A sum of squares for a Heisenberg magnet on an infinite decorated chain of three sites per cell

Site i has spin sᵢ and spin vector Sᵢ (ħ = 1). H is the sum of h over all shifts of the site numbers by multiples of 3. Enclose the ground-state energy per cell, e₀, for
  (a) h = S₁·S₃ + S₂·S₃ + 2S₂·S₆ + 2S₃·S₄ + S₃·S₅, with all spins 1/2
  (b) h = 2S₁·S₃ − S₂·S₃ + 2S₂·S₆ − S₃·S₄ − S₃·S₅, with all spins 1/2

Bounds are rounded outwards (lower ones down, upper ones up). Percentages come from the rounded numbers as printed.

(a) The aim is to write the energy as a constant plus squares A†A, whose means cannot be negative. Write [i j] for 4Sᵢ·Sⱼ. For spins ½, [i j]² = 3 − 2[i j] and [i j][j k] + [j k][i j] = 2[i k]. H is unchanged by shifts. Average the ground state over them, and write ≃ between operators that then have equal means. Let K = 4h = [1 3] + [2 3] + 2[2 6] + 2[3 4] + [3 5], and take
  A₁ = 11 + 2[2 6] + [4 6] + [5 6] + 2[6 7] + [6 8]
    A₁² = 154 + 36[2 6] + 20[4 6] + 20[5 6] + 36[6 7] + 20[6 8] + 4[2 4] + 4[2 5] + 8[2 7] + 4[2 8] + 2[4 5] + 4[4 7] + 2[4 8] + 4[5 7] + 2[5 8] + 4[7 8] ≃ 154 + 36[2 6] + 20[1 3] + 20[2 3] + 36[3 4] + 20[3 5] + 8[2 4] + 6[2 5] + 8[2 7] + 4[2 8] + 6[1 2] + 4[1 4] + 2[1 5]
Let W = A₁², and compare it with the energy term by term:
operator | coefficient in W | in 20K
[1 3] | 20 | 20
[2 3] | 20 | 20
[2 6] | 36 | 40
[3 4] | 36 | 40
[3 5] | 20 | 20
[2 4] | 8 | 0
[2 5] | 6 | 0
[2 7] | 8 | 0
[2 8] | 4 | 0
[1 2] | 6 | 0
[1 4] | 4 | 0
[1 5] | 2 | 0
1 | 154 | 0
So 20K ≃ W − 154 + 4[2 6] + 4[3 4] − 8[2 4] − 6[2 5] − 8[2 7] − 4[2 8] − 6[1 2] − 4[1 4] − 2[1 5]. As ⟨W⟩ ≥ 0 and each bracket is −3 or 1, 4e₀ ≥ (−154 − 12 − 12 − 8 − 6 − 8 − 4 − 6 − 4 − 2)/20 = −54/5 = −10.8.

For an upper bound, take the state, repeated every three sites, with
  S₂ + S₇ (spin 1) and S₆ coupled to spin 1/2 up, with scalar product −1 and ⟨S₂ᶻ⟩ = ⟨S₇ᶻ⟩ = 1/3, ⟨S₆ᶻ⟩ = −1/6
In a group of sites at its largest spin p, Sᵢ acts as sᵢ/p times the group's spin, and an inner bond gives sᵢsⱼ. The moments follow from a rule: if spins p and q are coupled to total spin S with Sᶻ = S, the first has the mean z component [S(S+1) + p(p+1) − q(q+1)]/(2S + 2). A bond between separate factors of the state gives ⟨Sᵢᶻ⟩⟨Sⱼᶻ⟩. This gives ⟨h⟩ = (1/3)·(−1/6) + (1/3)·(−1/6) + 2·(−1/2) + 2·(−1/2) + (−1/6)·(1/3) = −13/6 ≤ −2.1666.

Hence −2.7 ≤ e₀ ≤ −2.1666, a gap of 25% of the trial energy's depth below the spectrum's mean (at 0). A ring of 12 sites gives −2.489 (uncertified).

(b) Average as before. Let K = 4h = 2[1 3] − [2 3] + 2[2 6] − [3 4] − [3 5], and take
  A₁ = 11 + 8[2 4] + 2[4 5] + 6[4 6] + 2[4 7] + 3[4 8]
    A₁² = 472 + 48[2 4] + 36[4 5] + 60[4 6] + 36[4 7] + 48[4 8] + 32[2 5] + 96[2 6] + 32[2 7] + 48[2 8] + 24[5 6] + 8[5 7] + 12[5 8] + 24[6 7] + 36[6 8] + 12[7 8] ≃ 472 + 56[2 4] + 48[1 2] + 60[1 3] + 36[1 4] + 48[1 5] + 44[2 5] + 96[2 6] + 32[2 7] + 48[2 8] + 24[2 3] + 24[3 4] + 36[3 5]
  A₂ = 10 + 2[2 6] + 2[4 6] − [5 6] − [6 7] − [6 8]
    A₂² = 133 + 32[2 6] + 32[4 6] − 22[5 6] − 22[6 7] − 22[6 8] + 8[2 4] − 4[2 5] − 4[2 7] − 4[2 8] − 4[4 5] − 4[4 7] − 4[4 8] + 2[5 7] + 2[5 8] + 2[7 8] ≃ 133 + 32[2 6] + 32[1 3] − 22[2 3] − 22[3 4] − 22[3 5] + 10[2 4] − 2[2 5] − 4[2 7] − 4[2 8] − 2[1 2] − 4[1 4] − 4[1 5]
  A₃ = 4 + [2 7] + [4 7] − 5[5 7]
    A₃² = 97 + 6[2 7] + 6[4 7] − 90[5 7] + 2[2 4] − 10[2 5] − 10[4 5] ≃ 97 + 6[2 7] + 6[1 4] − 88[2 4] − 10[2 5] − 10[1 2]
Let W = A₁² + 12A₂² + 2A₃²:
operator | in W | in 240K
[1 3] | 60 + 12·32 = 444 | 480
[2 3] | 24 + 12·(−22) = −240 | −240
[2 6] | 96 + 12·32 = 480 | 480
[3 4] | 24 + 12·(−22) = −240 | −240
[3 5] | 36 + 12·(−22) = −228 | −240
[2 4] | 56 + 12·10 + 2·(−88) = 0 | 0
[1 2] | 48 + 12·(−2) + 2·(−10) = 4 | 0
[1 4] | 36 + 12·(−4) + 2·6 = 0 | 0
[1 5] | 48 + 12·(−4) = 0 | 0
[2 5] | 44 + 12·(−2) + 2·(−10) = 0 | 0
[2 7] | 32 + 12·(−4) + 2·6 = −4 | 0
[2 8] | 48 + 12·(−4) = 0 | 0
1 | 472 + 12·133 + 2·97 = 2262 | 0
So 240K ≃ W − 2262 + 36[1 3] − 12[3 5] − 4[1 2] + 4[2 7]. Thus 4e₀ ≥ (−2262 − 108 − 12 − 4 − 12)/240 = −1199/120 ≥ −9.9917.

For an upper bound, take the state, repeated every six sites, with
  S₂ + S₄ (spin 1) and S₆ coupled to spin 1/2 down, with scalar product −1 and ⟨S₂ᶻ⟩ = ⟨S₄ᶻ⟩ = −1/3, ⟨S₆ᶻ⟩ = 1/6
  S₅ + S₇ (spin 1) and S₉ coupled to spin 1/2 up, with scalar product −1 and ⟨S₅ᶻ⟩ = ⟨S₇ᶻ⟩ = 1/3, ⟨S₉ᶻ⟩ = −1/6
Two cells give e₀ ≤ [2·(−1/2) − (−1/3)·(−1/6) + 2·(−1/2) − (−1/6)·(−1/3) − (−1/6)·(1/3) + 2·(−1/2) − (1/3)·(1/6) + 2·(−1/2) − (1/6)·(1/3) − (1/6)·(−1/3)]/2 = −37/18 ≤ −2.0555.

Hence −2.4980 ≤ e₀ ≤ −2.0555, a gap of 22% of the trial energy's depth below the spectrum's mean (at 0). A ring of 12 sites gives −2.250.